Which importance score picks the best cubic operators

Example 1: triplet cyanocarbene with its C2–C3 bond stretched to 2.15 Å, in 6-31G

Triplet cyanocarbene (C₂HN, SMILES N#C[CH], with its heavy atoms numbered from the left), with its C2–C3 bond stretched from 1.27 to 2.15 Å. Its nuclei are fixed at these points, in Å:
N 0 0 1.584
C2 0 0 0.386
C3 0 0 −1.764
H 0 0 −2.815
We keep 14 electrons in 26 localized ROHF/6-31G orbitals of the triplet, and freeze 6 core electrons. Filled in Hartree–Fock: 1 = sp(N), 2 = σ(N–C2), 3 = πx(N–C2), 4 = πy(N–C2), 5 = σ(C2–C3), 6 = σ(C3–H). Half filled: 7 = px(C3), 8 = py(C3). Empty: 9 = σ*(N–C2), 10 = πx*(N–C2), 11 = πy*(N–C2), 12 = σ*(C2–C3), 13 = σ*(C3–H). Outer (empty, and beyond the valence shells): 14–17 = s, px, py, pz on N; 18–21 = s, px, py, pz on C2; 22–25 = s, px, py, pz on C3; 26 = s on H.

H is the Hamiltonian in these orbitals, defined by its integrals rounded to doubles, and E₀ is its lowest triplet energy, in this finite basis and not the continuum. Energies are in millihartree, measured from the Hartree–Fock energy, rounded to −130.39424 hartree. Hartree–Fock means the solution that our iterations reach, which need not be the lowest. Bounds are proved, rounding errors included, and other numbers are only computed. The bounds are rounded outwards, and the windows between them come from the printed numbers. A solve can stop short of its optimum, usually by under 0.1 millihartree, so two solves of the same program can differ slightly.

A lower bound L comes from a semidefinite program that writes H − L as a sum of squares, plus terms that vanish at this electron number and spin. The P, Q and G conditions supply the squares O†O in which O is a sum of terms a_p a_q (P), of terms a†_p a†_q (Q), or of terms a†_p a_q and a constant (G). The T2′ condition supplies (C + u)†(C + u) + (C + v)(C + v)†, whose three-body parts cancel. Here C is a sum of cubic terms a†_p a_q a_r, and u and v are sums of single annihilators. We take the state with S_z = S, and use the terms of T2′ that change S_z by ½. The dual program minimizes the energy over one- and two-electron density matrices that give the vanishing terms a zero mean and no allowed square a negative one. No real state need have these relaxed density matrices. A square's mean is a quadratic form in its coefficients, so each condition says that this form's matrix has no negative eigenvalue. To write it, we normal-order the terms with respect to Hartree–Fock, and count distinct products of spin-orbital operators as orthonormal.

An upper bound comes from a trial state, for which we try two or more choices of orbitals and starting point, suggested by a rough solve with T2′, and keep the most promising. Apart from the bound, we compute the state's second-order perturbation correction, from a random sample of its terms if there are too many to sum.

A selected-CI trial state of about 2 million determinants in localized orbitals gives E₀ ≤ −342.0, and second-order perturbation theory would lower its energy by 1.4. P, Q and G give E₀ ≥ −427.5, so the window between the bounds is 85.5 wide.

The whole T2′ matrix has rows for 26³ = 17576 index triples pqr. It gives E₀ ≥ −348.2, a window of 6.2. We now start from no triples, and add them in batches. In each round every score below proposes the remaining triples that it ranks highest, we solve with each proposal, and we keep the one that gains most. The batches' sizes are drawn at random, first as 2% to 4% of all triples and then as 45% to 90% of those that we have, and rounded to one figure. We stop once we have 97% of the whole matrix's gain, or when the next batch, before rounding, would take us past 70% of its triples. The triples pqr and prq go together, with the larger of their scores. We work out the scores with energies in hartree, and add 10⁻⁷ d_p d_q d_r to break ties. Here d_p is how far the trial state's occupation of p lies from Hartree–Fock's, plus 1 if p is half filled, and Γ_ps,qr = Σ_στ ⟨a†_pσ a†_sτ a_rτ a_qσ⟩ is the two-electron density matrix.
- product: d_p d_q d_r.
- occupied annihilators: how many of q and r are occupied in Hartree–Fock.
- exchange: the exchange integral (pq|qp) times d_r.
- relaxed Γ: the sum of Γ_ps,qr² over s in the present relaxed density matrices, for p and s different from q and r.
- trial Γ: the sum of Γ_ps,qr² over s in the trial state, for p and s different from q and r.
- weighted eigenvectors: the triple's diagonal element in the whole T2′ matrix at the present relaxed density matrices, times its squared coefficient in the ten lowest eigenvectors, each weighted by the size of its eigenvalue, and averaged over pqr and prq.
- random: a random number.

In order of the orbitals, d = 0.051, 0.031, 0.096, 0.096, 0.190, 0.039, 1.006, 1.006, 0.023, 0.092, 0.092, 0.204, 0.042, 0.007, 0.006, 0.006, 0.007, 0.005, 0.005, 0.005, 0.003, 0.003, 0.006, 0.006, 0.002, 0.003.

Before trying a change, we find the lowest and the fifth-lowest eigenvalue of the enlarged T2′ matrix at the present relaxed density matrices, in thousandths. A negative eigenvalue is a violation, and any above −0.05 is shown as 0. For each proposal we also give its two highest triples, and its commonest patterns. A pattern such as e†ff says that p is an empty valence orbital and q and r are filled, and h is half filled, and o is outer.

Round 1, with a batch of at most 600 triples.
score | highest triples | patterns | lowest eigenvalue | fifth
product | (7,7,7) (7,8,7) | f†fh 13%, f†he 10%, h†fe 10% | −22.4 | −12.3
occupied annihilators | (7,7,7) (7,8,7) | f†fh 24%, e†fh 19%, h†ff 12% | −13.1 | −8.6
exchange | (2,7,2) (2,8,2) | o†ho 18% | −15.5 | −10.4
relaxed Γ | (5,12,12) (12,5,5) | e†ff 16%, o†ff 15%, f†ee 14% | −31.4 | −23.4
trial Γ | (12,5,5) (5,12,12) | e†ff 17%, f†eo 17%, o†ff 15% | −25.1 | −16.8
weighted eigenvectors | (5,12,12) (10,3,3) | f†ee 13%, e†ff 12%, e†fe 11% | −69.4 | −39.3
random | (5,23,6) (11,10,7) | o†oo 12%, o†fo 12% | 0 | 0
Gains (here and below, from the unrounded bounds), largest first: weighted eigenvectors 19.3, relaxed Γ 12.8, trial Γ 9.3, exchange 1.8, product 1.7, occupied annihilators 0.87, random 0.00.
The best proposal makes 599 triples and gives E₀ ≥ −408.2, a window of 66.2.

Round 2, with a batch of at most 400 triples.
score | highest triples | patterns | lowest eigenvalue | fifth
product | (7,8,7) (8,7,7) | f†fh 18%, h†ho 12%, h†fe 10% | −7.1 | −5.4
occupied annihilators | (7,8,7) (8,7,7) | f†fh 33%, e†fh 19%, h†ff 14% | −7.1 | −5.5
exchange | (2,7,2) (2,8,2) | o†ho 25%, f†fh 10% | −7.2 | −4.9
relaxed Γ | (13,6,6) (10,3,2) | o†ff 28%, f†eo 24%, f†oo 13% | −13.6 | −7.4
trial Γ | (13,6,6) (11,4,2) | f†eo 26%, o†ff 24%, f†oo 18% | −12.3 | −5.3
weighted eigenvectors | (9,2,2) (10,3,2) | f†eo 18%, f†fe 10% | −19.0 | −14.2
random | (14,16,14) (26,20,17) | o†oo 10% | −1.8 | −1.2
Gains, largest first: weighted eigenvectors 15.6, relaxed Γ 14.2, trial Γ 12.1, exchange 4.0, occupied annihilators 2.4, product 1.8, random 0.89.
The best proposal makes 999 triples and gives E₀ ≥ −392.6, a window of 50.6.

Round 3, with a batch of at most 600 triples.
score | highest triples | patterns | lowest eigenvalue | fifth
product | (7,8,8) (7,12,8) | h†ho 17%, f†fh 13%, h†fe 13% | −2.6 | −2.0
occupied annihilators | (7,8,8) (12,8,7) | o†fh 26%, f†fh 19%, e†fh 14% | −3.1 | −2.0
exchange | (2,7,2) (2,8,2) | o†ho 21%, o†fo 13%, o†eo 12% | −3.7 | −3.0
relaxed Γ | (17,1,1) (16,4,1) | o†ff 23%, f†eo 21%, f†oo 16% | −6.1 | −4.6
trial Γ | (16,4,1) (15,3,1) | f†eo 19%, f†oo 19%, o†ff 19% | −5.0 | −4.1
weighted eigenvectors | (6,26,26) (4,16,11) | f†eo 17%, f†oo 12% | −10.0 | −6.0
random | (14,18,17) (24,24,9) | o†oo 16%, o†fo 11% | −1.2 | −0.9
Gains, largest first: relaxed Γ 14.1, trial Γ 13.4, weighted eigenvectors 12.3, exchange 4.5, occupied annihilators 1.9, product 1.5, random 1.4.
The best proposal makes 1598 triples and gives E₀ ≥ −378.5, a window of 36.5.

Round 4, with a batch of at most 900 triples.
score | highest triples | patterns | lowest eigenvalue | fifth
product | (7,8,8) (7,12,8) | f†fh 12%, h†ho 12%, h†fe 11% | −3.1 | −2.4
occupied annihilators | (7,8,8) (12,8,7) | o†fh 31%, f†ff 15%, o†ff 13% | −2.6 | −2.1
exchange | (2,7,2) (2,8,2) | o†ho 20%, o†fo 11% | −3.8 | −3.4
relaxed Γ | (20,5,5) (19,5,5) | f†eo 15%, f†oo 13% | −3.6 | −2.8
trial Γ | (5,14,12) (3,15,11) | f†eo 21%, f†oo 14% | −2.9 | −2.7
weighted eigenvectors | (1,10,1) (1,11,1) | e†eo 11% | −7.1 | −5.7
random | (16,22,10) (18,25,15) | o†oo 14%, o†fo 14%, o†eo 10% | −1.8 | −1.2
Gains, largest first: weighted eigenvectors 10.6, relaxed Γ 8.7, trial Γ 7.5, exchange 6.9, occupied annihilators 3.7, random 2.5, product 2.3.
The best proposal makes 2498 triples and gives E₀ ≥ −367.9, a window of 25.9.

Round 5, with a batch of at most 2000 triples.
score | highest triples | patterns | lowest eigenvalue | fifth
product | (7,12,8) (8,12,7) | h†fo 11%, f†ho 11%, o†fh 10% | −2.1 | −1.4
occupied annihilators | (12,8,7) (5,8,7) | o†ff 14%, o†fh 14% | −2.3 | −1.5
exchange | (9,9,7) (9,9,8) | o†ho 14%, o†fo 13%, o†eo 12% | −3.3 | −2.5
relaxed Γ | (20,5,5) (18,7,3) | f†oo 19%, f†eo 11% | −3.8 | −2.5
trial Γ | (12,6,2) (1,19,17) | f†oo 14%, f†eo 11% | −3.8 | −2.3
weighted eigenvectors | (20,11,5) (19,10,5) | f†fo 10% | −4.6 | −3.5
random | (16,20,16) (1,20,13) | o†oo 15%, o†fo 14%, o†eo 11% | −1.2 | −1.1
Gains, largest first: weighted eigenvectors 13.1, exchange 10.4, trial Γ 9.9, relaxed Γ 9.3, occupied annihilators 3.9, random 3.9, product 3.1.
The best proposal makes 4497 triples and gives E₀ ≥ −354.8, a window of 12.8.

Round 6, with a batch of at most 3000 triples.
score | highest triples | patterns | lowest eigenvalue | fifth
product | (7,12,8) (8,12,7) | h†fo 8.5% | −1.1 | −0.8
occupied annihilators | (12,8,7) (5,8,7) | o†ho 9.9% | −1.1 | −0.8
exchange | (26,26,7) (26,26,8) | o†ho 14%, o†fo 12%, o†eo 11% | −1.2 | −1.2
relaxed Γ | (26,6,1) (23,7,4) | f†oo 17% | −1.1 | −1.0
trial Γ | (5,24,22) (5,23,22) | f†oo 14%, o†fo 10% | −1.1 | −0.9
weighted eigenvectors | (15,7,3) (16,8,4) | o†fo 16% | −1.6 | −1.5
random | (7,13,9) (4,23,12) | o†oo 16%, o†fo 15%, o†eo 14% | −0.8 | −0.6
Gains, largest first: weighted eigenvectors 5.0, exchange 4.6, trial Γ 4.3, relaxed Γ 4.2, occupied annihilators 2.2, product 2.0, random 2.0.
The best proposal makes 7496 triples and gives E₀ ≥ −349.8, a window of 7.8.

So 43% of the triples gain 77.7 of the possible 79.3, or 98%.

Example 2: the radical C₃H₄N (SMILES CC1[C]=N1) with its C2–C3 bond stretched to 1.60 Å, in the valence orbitals of 6-31G

The definitions and methods carry over from above, with every symbol now referring to this example.

The radical C₃H₄N (SMILES CC1[C]=N1, with its heavy atoms numbered from the left), with its C2–C3 bond stretched from 1.45 to 1.60 Å. Its nuclei are fixed at these points, in Å:
C1 0.106 −0.195 −1.404
C2 −0.423 0.24 −0.082
C3 0.605 0.517 1.112
N −0.16 −0.477 1.084
H5 0.979 −0.833 −1.28
H6 0.379 0.676 −2.002
H7 −0.661 −0.741 −1.956
H8 −1.311 0.869 −0.105
We keep 21 electrons in 20 localized ROHF/6-31G valence orbitals of the doublet, freeze 8 core electrons and leave out everything beyond the span of the intrinsic atomic orbitals (built on a minimal ANO-RCC basis). Filled in Hartree–Fock: 1 = σ(C1–C2), 2 = σ(C1–H5), 3 = σ(C1–H6), 4 = σ(C1–H7), 5 = σ(C2–C3–N), 6 = σ(C2–H8), 7 = sp(C3), 8 = σ(C3–N), 9 = π(C3–N), 10 = sp(N). Half filled: 11 = p(C2) − sp(C3) + sp(N). Empty: 12 = σ*(C1–C2), 13 = σ*(C1–H5), 14 = σ*(C1–H6), 15 = σ*(C1–H7), 16 = σ*(C2–C3), 17 = σ*(C2–N), 18 = σ*(C2–H8), 19 = σ*(C3–N), 20 = π*(C3–N).

H is the Hamiltonian in these orbitals, defined by its integrals rounded to doubles, and E₀ is its lowest doublet energy, in this finite basis and not the continuum. Energies are in millihartree, measured from the Hartree–Fock energy, rounded to −170.12483 hartree.

A selected-CI trial state of about 1 million determinants in localized orbitals gives E₀ ≤ −268.5, and second-order perturbation theory would lower its energy by 1.1. P, Q and G give E₀ ≥ −372.3, so the window between the bounds is 103.8 wide.

The whole T2′ matrix has rows for 20³ = 8000 index triples pqr. It gives E₀ ≥ −272.9, a window of 4.4. We now start from no triples, and add them in batches.
- least change: the least of d_p, d_q and d_r.
- occupied indices: how many of p, q and r are occupied in Hartree–Fock.
- integrals: the sum of (pq|sr)² over s ≠ r.
- discrepancy: the sum over s of the squared difference between the present relaxed Γ_ps,qr and the trial state's.

In order of the orbitals, d = 0.024, 0.022, 0.023, 0.023, 0.033, 0.024, 0.060, 0.024, 0.080, 0.022, 1.034, 0.025, 0.022, 0.022, 0.022, 0.041, 0.030, 0.023, 0.028, 0.088.

A pattern such as e†ff says that p is an empty valence orbital and q and r are filled, and h is half filled.

Round 1, with a batch of at most 300 triples.
score | highest triples | patterns | lowest eigenvalue | fifth
least change | (11,11,11) (11,20,11) | f†fe 15%, e†fe 13% | −23.2 | −16.9
occupied indices | (11,11,11) (9,11,11) | f†fh 60%, h†ff 29% | −4.2 | −1.2
exchange | (8,11,8) (1,11,1) | f†fh 15%, f†ff 13%, f†fe 12% | −7.9 | −5.6
integrals | (8,19,8) (19,8,8) | f†fe 26%, e†fe 21%, e†ee 17% | −9.9 | −7.3
relaxed Γ | (20,9,9) (9,20,20) | f†ee 43%, e†ff 38% | −15.5 | −12.1
discrepancy | (10,10,9) (7,9,7) | f†ff 34%, e†ff 19%, f†ee 17% | −11.6 | −5.5
random | (9,20,19) (13,7,2) | f†fe 26%, e†fe 21%, f†ff 14% | −0.8 | 0
Gains (here and below, from the unrounded bounds), largest first: relaxed Γ 11.1, integrals 5.7, least change 4.1, discrepancy 1.4, exchange 1.3, occupied indices 0.03, random 0.01.
The best proposal makes 299 triples and gives E₀ ≥ −361.2, a window of 92.7.

Round 2, with a batch of at most 300 triples.
score | highest triples | patterns | lowest eigenvalue | fifth
least change | (11,11,11) (11,20,11) | f†fe 18%, e†fe 18% | −23.4 | −18.3
occupied indices | (11,11,11) (9,11,11) | f†fh 63%, h†ff 27% | −13.9 | −8.3
exchange | (8,11,8) (1,11,1) | f†fh 16%, f†ff 13%, f†fe 13% | −21.4 | −16.5
integrals | (8,19,8) (19,19,8) | f†fe 27%, e†fe 23%, f†ff 20% | −16.5 | −11.2
relaxed Γ | (16,10,9) (8,17,17) | e†ff 39%, f†ee 33%, e†fh 10% | −13.5 | −11.4
discrepancy | (7,9,7) (10,10,9) | f†ff 45%, f†fe 14%, e†ff 13% | −16.1 | −11.8
random | (5,8,5) (17,9,2) | f†fe 25%, e†fe 23%, f†ff 14% | −5.5 | −4.0
Gains, largest first: integrals 21.3, relaxed Γ 19.8, exchange 15.5, least change 15.4, discrepancy 13.6, occupied indices 7.2, random 3.3.
The best proposal makes 598 triples and gives E₀ ≥ −339.9, a window of 71.4.

Round 3, with a batch of at most 400 triples.
score | highest triples | patterns | lowest eigenvalue | fifth
least change | (11,11,11) (11,20,11) | e†fe 20%, f†fe 14%, e†ee 13% | −14.8 | −12.0
occupied indices | (11,11,11) (9,11,11) | f†fh 47%, f†ff 24%, h†ff 22% | −9.8 | −6.9
exchange | (2,11,2) (3,11,3) | e†he 16%, e†fh 15%, f†fh 15% | −15.9 | −11.9
integrals | (5,19,5) (19,11,8) | e†fe 24%, f†fe 22%, f†ff 19% | −16.2 | −10.7
relaxed Γ | (16,10,9) (19,9,9) | e†ff 36%, f†ee 34%, e†fh 11% | −12.8 | −11.5
discrepancy | (8,9,8) (9,9,7) | f†ff 28%, e†ff 22%, f†ee 20% | −15.8 | −10.7
random | (19,14,9) (18,9,6) | e†fe 20%, f†fe 17%, f†ff 17% | −6.1 | −4.0
Gains, largest first: relaxed Γ 27.4, integrals 21.1, exchange 15.6, least change 15.4, discrepancy 15.4, occupied indices 10.6, random 5.4.
The best proposal makes 998 triples and gives E₀ ≥ −312.6, a window of 44.1.

Round 4, with a batch of at most 500 triples.
score | highest triples | patterns | lowest eigenvalue | fifth
least change | (11,11,11) (11,20,11) | e†fe 26%, e†ee 21%, f†fe 14% | −12.0 | −9.1
occupied indices | (11,11,11) (9,11,11) | f†ff 44%, f†fh 37%, h†ff 13% | −8.1 | −7.1
exchange | (2,11,2) (3,11,3) | f†ff 17%, e†he 14%, f†fe 14% | −15.5 | −13.2
integrals | (5,19,5) (9,11,9) | e†fe 27%, f†fe 23%, f†ff 21% | −16.4 | −13.4
relaxed Γ | (13,6,4) (15,3,3) | e†ff 38%, f†ee 38% | −7.1 | −5.6
discrepancy | (9,9,7) (5,7,5) | e†ff 24%, f†ff 21%, f†ee 20% | −13.6 | −10.2
random | (13,19,4) (11,16,1) | f†fe 26%, e†fe 23%, e†ee 13% | −7.5 | −4.7
Gains, largest first: integrals 16.4, exchange 13.3, discrepancy 11.7, least change 10.9, relaxed Γ 10.9, occupied indices 9.6, random 4.9.
The best proposal makes 1498 triples and gives E₀ ≥ −296.2, a window of 27.7.

Round 5, with a batch of at most 700 triples.
score | highest triples | patterns | lowest eigenvalue | fifth
least change | (11,20,11) (20,11,11) | f†fe 22%, e†fe 21%, e†ee 12% | −6.2 | −4.8
occupied indices | (9,11,11) (11,11,9) | f†ff 66%, f†fh 23% | −5.6 | −4.1
exchange | (2,13,11) (13,11,2) | f†fe 19%, e†fe 14%, e†he 10% | −8.3 | −6.3
integrals | (7,17,7) (17,17,2) | f†fe 24%, e†fe 23%, f†ff 14% | −8.5 | −6.1
relaxed Γ | (14,4,4) (4,14,14) | e†ff 37%, f†ee 36%, f†he 10% | −4.9 | −4.4
discrepancy | (5,20,19) (7,7,4) | e†ff 36%, f†ee 29% | −6.7 | −4.9
random | (13,14,6) (8,18,14) | f†fe 27%, e†fe 23%, f†ff 12% | −4.4 | −2.9
Gains, largest first: relaxed Γ 11.0, integrals 9.2, discrepancy 8.7, exchange 7.9, least change 6.3, occupied indices 4.5, random 4.0.
The best proposal makes 2198 triples and gives E₀ ≥ −285.2, a window of 16.7.

Round 6, with a batch of at most 2000 triples.
score | highest triples | patterns | lowest eigenvalue | fifth
least change | (11,20,11) (20,11,11) | f†fe 29%, e†fe 21%, f†ff 18% | −6.9 | −6.3
occupied indices | (9,11,11) (11,11,9) | f†ff 42%, f†fe 28% | −7.3 | −6.3
exchange | (1,20,1) (6,20,6) | f†fe 27%, e†fe 23%, f†ff 12% | −9.7 | −7.7
integrals | (7,17,7) (17,17,2) | f†fe 30%, e†fe 26%, f†ff 14% | −9.4 | −7.4
relaxed Γ | (14,10,5) (13,10,5) | f†fe 21%, e†ff 18%, e†fe 16% | −6.4 | −5.6
discrepancy | (7,7,4) (2,9,2) | f†fe 20%, e†ff 18%, f†ff 14% | −8.8 | −7.4
random | (15,10,7) (5,11,6) | f†fe 28%, e†fe 27%, f†ff 12% | −6.5 | −5.5
Gains, largest first: integrals 9.8, relaxed Γ 8.7, exchange 7.5, least change 7.3, discrepancy 7.2, occupied indices 6.1, random 5.6.
The best proposal makes 4197 triples and gives E₀ ≥ −275.4, a window of 6.9.

So 52% of the triples gain 96.9 of the possible 99.4, or 97%.

Example 3: the radical C₃H₅S (SMILES [CH2]C(C)=S), in the valence orbitals of 6-31G

The definitions and methods carry over from above, with every symbol now referring to this example.

The radical C₃H₅S (SMILES [CH2]C(C)=S, with its heavy atoms numbered from the left). Its nuclei are fixed at these points, in Å:
C1 −1.366 0.889 0
C2 −0.126 0.378 0
C3 1.113 1.214 0
S 0.109 −1.333 0
H5 −2.234 0.254 0
H6 −1.533 1.953 0
H7 1.715 0.987 0.879
H8 0.865 2.272 0
H9 1.715 0.987 −0.879
We keep 23 electrons in 21 localized ROHF/6-31G valence orbitals of the doublet, freeze 16 core electrons and leave out everything beyond the span of the intrinsic atomic orbitals (built on a minimal ANO-RCC basis). Filled in Hartree–Fock: 1 = σ(C1–C2), 2 = πz(C1–C2), 3 = σ(C1–H5), 4 = σ(C1–H6), 5 = σ(C2–C3), 6 = σ(C2–S), 7 = σ(C3–H7), 8 = σ(C3–H8), 9 = σ(C3–H9), 10 = s(S), 11 = p(S). Half filled: 12 = pz(S). Empty: 13 = σ*(C1–C2), 14 = πz*(C1–C2), 15 = σ*(C1–H5), 16 = σ*(C1–H6), 17 = σ*(C2–C3), 18 = σ*(C2–S), 19 = σ*(C3–H7), 20 = σ*(C3–H8), 21 = σ*(C3–H9).

H is the Hamiltonian in these orbitals, defined by its integrals rounded to doubles, and E₀ is its lowest doublet energy, in this finite basis and not the continuum. Energies are in millihartree, measured from the Hartree–Fock energy, rounded to −513.91406 hartree.

A selected-CI trial state of about 1 million determinants in localized orbitals gives E₀ ≤ −223.6, and second-order perturbation theory would lower its energy by 0.56. P, Q and G give E₀ ≥ −307.2, so the window between the bounds is 83.6 wide.

The whole T2′ matrix has rows for 21³ = 9261 index triples pqr. It gives E₀ ≥ −226.3, a window of 2.7. We now start from no triples, and add them in batches.
- least change: the least of d_p, d_q and d_r.
- product: d_p d_q d_r.
- integrals: the sum of (pq|sr)² over s ≠ r.
- amplitudes: the sum over s of the squared first-order amplitude (pq|sr)/(|f_p − f_q| + |f_s − f_r|), with f the diagonal of the spin-averaged Fock matrix, when q and r are occupied and p and s empty or the reverse.
- trial Γ: the sum of Γ_ps,qr² over s in the trial state, for p and s different from q and r.
- discrepancy: the sum over s of the squared difference between the present relaxed Γ_ps,qr and the trial state's.

In order of the orbitals, d = 0.020, 0.093, 0.022, 0.022, 0.025, 0.028, 0.023, 0.022, 0.023, 0.005, 0.002, 1.005, 0.021, 0.092, 0.022, 0.022, 0.025, 0.034, 0.023, 0.022, 0.023.

A pattern such as e†ff says that p is an empty valence orbital and q and r are filled, and h is half filled.

Round 1, with a batch of at most 300 triples.
score | highest triples | patterns | lowest eigenvalue | fifth
least change | (12,12,12) (2,12,12) | e†fe 14%, f†fe 13% | −10.6 | −6.7
product | (12,12,12) (2,12,12) | f†he 14%, h†fe 14%, e†fh 13% | −7.8 | −3.0
integrals | (4,16,16) (16,16,4) | f†fe 27%, e†fe 25%, e†ee 19% | −10.1 | −7.3
amplitudes | (2,14,14) (14,2,2) | e†ff 46%, f†ee 44% | −10.1 | −7.5
relaxed Γ | (2,14,14) (14,2,2) | e†ff 49%, f†ee 42% | −16.6 | −12.2
trial Γ | (2,14,14) (14,2,2) | f†ee 42%, e†ff 41% | −9.8 | −7.4
discrepancy | (5,11,5) (6,11,6) | f†ff 27%, e†ff 19%, f†ee 17% | −5.9 | −1.8
Gains (here and below, from the unrounded bounds), largest first: relaxed Γ 13.5, amplitudes 10.3, integrals 6.3, trial Γ 6.2, least change 1.4, discrepancy 0.34, product 0.22.
The best proposal makes 300 triples and gives E₀ ≥ −293.8, a window of 70.2.

Round 2, with a batch of at most 200 triples.
score | highest triples | patterns | lowest eigenvalue | fifth
least change | (12,12,12) (2,12,12) | e†fe 18%, e†ee 14%, f†fe 12% | −12.8 | −8.9
product | (12,12,12) (2,12,12) | f†fh 15%, h†fe 12%, h†fh 11% | −8.7 | −6.6
integrals | (16,16,4) (15,15,3) | f†fe 30%, e†fe 29%, e†ee 27% | −7.5 | −5.6
amplitudes | (12,14,14) (14,12,12) | f†ee 45%, e†ff 40% | −9.5 | −6.2
relaxed Γ | (12,14,13) (13,6,6) | f†ee 43%, e†ff 38% | −9.9 | −7.4
trial Γ | (19,9,7) (21,9,7) | e†ff 36%, f†ee 32%, e†fe 10% | −7.2 | −4.5
discrepancy | (6,11,6) (5,11,5) | f†ff 46%, f†fh 21%, f†fe 11% | −12.7 | −6.0
Gains, largest first: relaxed Γ 14.1, amplitudes 13.8, integrals 13.2, trial Γ 8.9, least change 5.9, discrepancy 5.5, product 4.9.
The best proposal makes 500 triples and gives E₀ ≥ −279.6, a window of 56.0.

Round 3, with a batch of at most 300 triples.
score | highest triples | patterns | lowest eigenvalue | fifth
least change | (12,12,12) (2,12,12) | f†fe 18%, e†fe 18% | −16.0 | −10.9
product | (12,12,12) (2,12,12) | e†he 17%, h†fe 16%, e†fh 13% | −11.4 | −8.3
integrals | (16,16,4) (15,15,3) | f†fe 26%, e†fe 26%, f†ff 22% | −9.0 | −8.0
amplitudes | (14,12,12) (14,12,2) | e†ff 45%, f†ee 40%, e†fh 11% | −8.5 | −5.1
relaxed Γ | (20,6,2) (21,6,2) | f†ee 45%, e†ff 42% | −7.3 | −7.0
trial Γ | (14,12,2) (2,14,12) | e†ff 31%, f†ee 28%, f†fe 13% | −8.5 | −5.6
discrepancy | (5,11,5) (12,12,12) | f†ff 59%, f†fh 15% | −13.9 | −7.6
Gains, largest first: integrals 16.9, trial Γ 10.8, relaxed Γ 10.5, amplitudes 9.1, discrepancy 8.6, least change 8.4, product 6.1.
The best proposal makes 800 triples and gives E₀ ≥ −262.7, a window of 39.1.

Round 4, with a batch of at most 500 triples.
score | highest triples | patterns | lowest eigenvalue | fifth
least change | (12,12,12) (2,12,12) | f†fe 22%, f†ff 15%, e†fe 13% | −14.4 | −9.4
product | (12,12,12) (2,12,12) | f†fh 17%, h†fe 16%, e†he 16% | −12.2 | −7.0
integrals | (14,16,14) (14,15,14) | f†fe 29%, e†fe 27%, f†ff 20% | −17.3 | −14.6
amplitudes | (14,12,12) (14,12,2) | e†ff 43%, f†ee 42%, e†fh 12% | −7.8 | −4.9
relaxed Γ | (20,6,2) (19,6,2) | e†ff 43%, f†ee 38% | −7.9 | −6.9
trial Γ | (14,12,2) (2,14,12) | e†ff 34%, f†ee 29%, e†fe 12% | −7.9 | −5.0
discrepancy | (12,12,12) (6,11,6) | f†ff 36%, e†ff 24%, f†ee 14% | −14.8 | −9.7
Gains, largest first: trial Γ 14.1, integrals 13.3, relaxed Γ 12.9, amplitudes 11.3, discrepancy 10.3, least change 7.2, product 6.8.
The best proposal makes 1300 triples and gives E₀ ≥ −248.6, a window of 25.0.

Round 5, with a batch of at most 800 triples.
score | highest triples | patterns | lowest eigenvalue | fifth
least change | (12,12,12) (2,12,12) | f†fe 21%, e†fe 17%, f†ff 13% | −14.4 | −8.9
product | (12,12,12) (2,12,12) | h†fe 18%, f†fh 17%, e†he 16% | −11.8 | −7.3
integrals | (14,16,14) (14,15,14) | e†fe 25%, f†ff 24%, f†fe 22% | −17.3 | −14.4
amplitudes | (14,12,12) (12,18,18) | e†ff 43%, f†ee 36%, e†fh 15% | −4.8 | −4.1
relaxed Γ | (20,6,2) (21,6,2) | e†ff 45%, f†ee 35% | −5.8 | −5.1
trial Γ | (16,13,4) (3,21,15) | e†ff 34%, f†ee 28% | −5.9 | −4.5
discrepancy | (6,11,6) (5,11,5) | f†ff 29%, e†ff 26%, f†ee 17% | −17.8 | −12.0
Gains, largest first: integrals 12.7, discrepancy 9.1, trial Γ 6.9, least change 6.5, relaxed Γ 5.7, amplitudes 5.4, product 4.8.
The best proposal makes 2100 triples and gives E₀ ≥ −235.9, a window of 12.3.

Round 6, with a batch of at most 1000 triples.
score | highest triples | patterns | lowest eigenvalue | fifth
least change | (18,12,2) (18,14,12) | f†fe 23%, e†fe 19%, f†ff 13% | −4.2 | −3.4
product | (17,12,12) (5,12,12) | f†fh 17%, h†fe 16%, e†fh 16% | −4.1 | −3.2
integrals | (2,6,1) (18,17,1) | f†fe 35%, e†fe 27%, f†ff 14% | −4.6 | −3.0
amplitudes | (12,18,18) (14,12,5) | e†ff 43%, f†ee 37%, e†fh 14% | −2.4 | −1.9
relaxed Γ | (11,14,12) (6,20,13) | e†ff 45%, f†ee 34% | −2.8 | −2.1
trial Γ | (3,21,15) (3,19,15) | e†ff 36%, f†ee 28% | −2.6 | −2.1
discrepancy | (2,11,2) (11,11,3) | e†ff 38%, f†ee 31% | −3.9 | −2.8
Gains, largest first: trial Γ 5.0, relaxed Γ 4.8, amplitudes 4.4, discrepancy 4.4, integrals 3.9, least change 3.0, product 2.1.
The best proposal makes 3100 triples and gives E₀ ≥ −230.9, a window of 7.3.

Round 7, with a batch of at most 2000 triples.
score | highest triples | patterns | lowest eigenvalue | fifth
least change | (18,14,12) (17,12,12) | f†fe 28%, f†ff 19%, e†fe 19% | −3.4 | −2.8
product | (17,12,12) (5,12,12) | f†fe 18%, e†fe 18%, e†ee 10% | −4.4 | −3.2
integrals | (2,6,1) (18,17,1) | f†fe 34%, e†fe 29%, f†ff 16% | −4.2 | −3.2
amplitudes | (12,16,16) (12,15,15) | e†ff 17%, f†ee 13%, f†fe 11% | −4.0 | −2.9
relaxed Γ | (14,11,5) (19,11,5) | f†fe 23%, e†fe 17%, e†ff 16% | −3.7 | −2.8
trial Γ | (4,17,17) (20,10,6) | f†fe 29%, e†fe 24%, e†ff 15% | −2.8 | −2.2
discrepancy | (2,11,2) (11,11,3) | f†ff 21%, f†fe 21%, e†ff 15% | −4.1 | −3.3
Gains, largest first: integrals 3.3, relaxed Γ 3.3, trial Γ 3.2, discrepancy 3.1, least change 2.5, amplitudes 2.0, product 1.9.
The best proposal makes 5100 triples and gives E₀ ≥ −227.6, a window of 4.0.

So 55% of the triples gain 79.6 of the possible 80.9, or 98%.